A donor off centre in a square quantum well

An electron between hard walls at z = 0 and 0.75 has H = ½p² − 1/r, with r measured from z = 0.1875 on the axis, in effective atomic units. In the continuum, enclose E, the lowest level with L_z = −1, measured from (8/9)π².

Bounds are rounded outwards (lower ones down, upper ones up), with the costs Δ rounded down, and θ and the lowest K up. Percentages come from the printed bounds, and the one after “at most” is rounded up.

With ρ the distance in the plane, 1/r ≤ 1/ρ gives the two-dimensional level n = 3/2, E ≥ −2/9.

Subband n is sin(nπz/0.75). The next six subbands, 2, 3, 4, 5, 6 and 7, cost 3, 8, 15, 24, 35 and 48 times (8/9)π² more than the lowest, or at least Δ = 26.3, 70.1, 131, 210, 307 and 421. Hydrogen's level n = 2 gives ⟨1/r⟩ ≤ √(2⟨K⟩)/2 for the whole kinetic energy K. The ratio of that bound to K's excess over the threshold falls as K grows. So in the higher subbands it is greatest at their lowest K, about 35.1, where it's √70.2/52.6 ≤ θ = 0.16. So 0.84Δ is left after the attraction. Let V(ρ) be the elements of 1/r from the lowest subband, with V₁ the diagonal one. Keeping that subband alone, the planar well of depth V₁ bounds E from above. Completing a square with each higher subband's remaining cost gives the deeper well W = V₁ + ΣV²/(0.84Δ), which bounds it from below. The table shows three of the V. Its W sums five, unrounded, and charges the rest of the variance to the sixth Δ.
ρ | 1/ρ | V₁ | V to 2 | V to 3 | V to 4 | variance of 1/r | W | 0.98/ρ + 0.007
0.03 | 33.3 | 8.52 | 6.0 | 2.3 | −0.87 | 60 | 10.3 | 32.7
0.06 | 16.7 | 6.69 | 3.7 | 0.92 | −0.65 | 18 | 7.35 | 16.3
0.1 | 10.0 | 5.36 | 2.3 | 0.27 | −0.42 | 5.9 | 5.60 | 9.81
0.2 | 5.00 | 3.65 | 0.91 | −0.077 | −0.13 | 0.86 | 3.69 | 4.91
0.4 | 2.50 | 2.21 | 0.24 | −0.063 | −0.012 | 0.061 | 2.21 | 2.46
0.7 | 1.43 | 1.36 | 0.060 | −0.021 | 0.0011 | 0.0041 | 1.36 | 1.41
1 | 1.00 | 0.975 | 0.023 | −0.0088 | 0.0010 | 6.0e-4 | 0.975 | 0.987
2 | 0.500 | 0.497 | 0.0031 | −0.0013 | 2.2e-4 | 1.1e-5 | 0.497 | 0.497
4 | 0.250 | 0.250 | 3.9e-4 | −1.6e-4 | 3.0e-5 | 1.8e-7 | 0.250 | 0.252
8 | 0.125 | 0.125 | 4.9e-5 | −2.1e-5 | 3.9e-6 | 2.9e-9 | 0.125 | 0.130
The last column is proved to exceed W, so E ≥ −0.007 − 0.98²/(2·1.5²) ≥ −0.221. The mean squared separation along z is 0.5625·(7/48 − 0.5/π²) ≈ 0.0535, so far out V₁ ≈ 1/ρ − 0.0268/ρ³.

Fine staircases put V₁'s level between −0.2157397 and −0.2156791, so E ≤ −0.2156791. All the V² add up to the variance of 1/r in the lowest subband, so W's sum can stop after a few terms, with the remainder charged to the next Δ:
terms | next Δ | lower | gap/binding | seconds
0 | 26.3 | −0.2157787 | 0.046% | 0.8
1 | 70.1 | −0.2157768 | 0.045% | 0.7
2 | 131 | −0.2157765 | 0.045% | 0.7
3 | 210 | −0.2157765 | 0.045% | 0.7
5 | 421 | −0.2157765 | 0.045% | 0.6
So one subband misses at most 0.046% of the binding energy, which is taken at the upper bound. The staircases' own error is 62% of the last gap.

The one-subband state has ⟨ρ⟩ ≈ 3.10 and ⟨V₁⟩ ≈ 0.421, and ⟨V²⟩/Δ is 7.6e-4/26.3 ≈ 2.9e-5 for 2, 3.6e-5/70.1 ≈ 5.1e-7 for 3, 1.1e-5/131 ≈ 8.4e-8 for 4, 1.4e-5/210 ≈ 6.7e-8 for 5 and 5.0e-6/307 ≈ 1.6e-8 for 6 (uncertified).

Scaling the whole geometry, with each E measured from its own subband:
width | θ | lower | upper | gap/binding
0.225 | 0.048 | −0.2214517 | −0.2213869 | 0.029%
0.45 | 0.096 | −0.2194612 | −0.2193921 | 0.031%
0.6 | 0.13 | −0.2177243 | −0.2176456 | 0.036%
0.75 | 0.16 | −0.2157765 | −0.2156791 | 0.045%
0.9 | 0.2 | −0.213691 | −0.213561 | 0.061%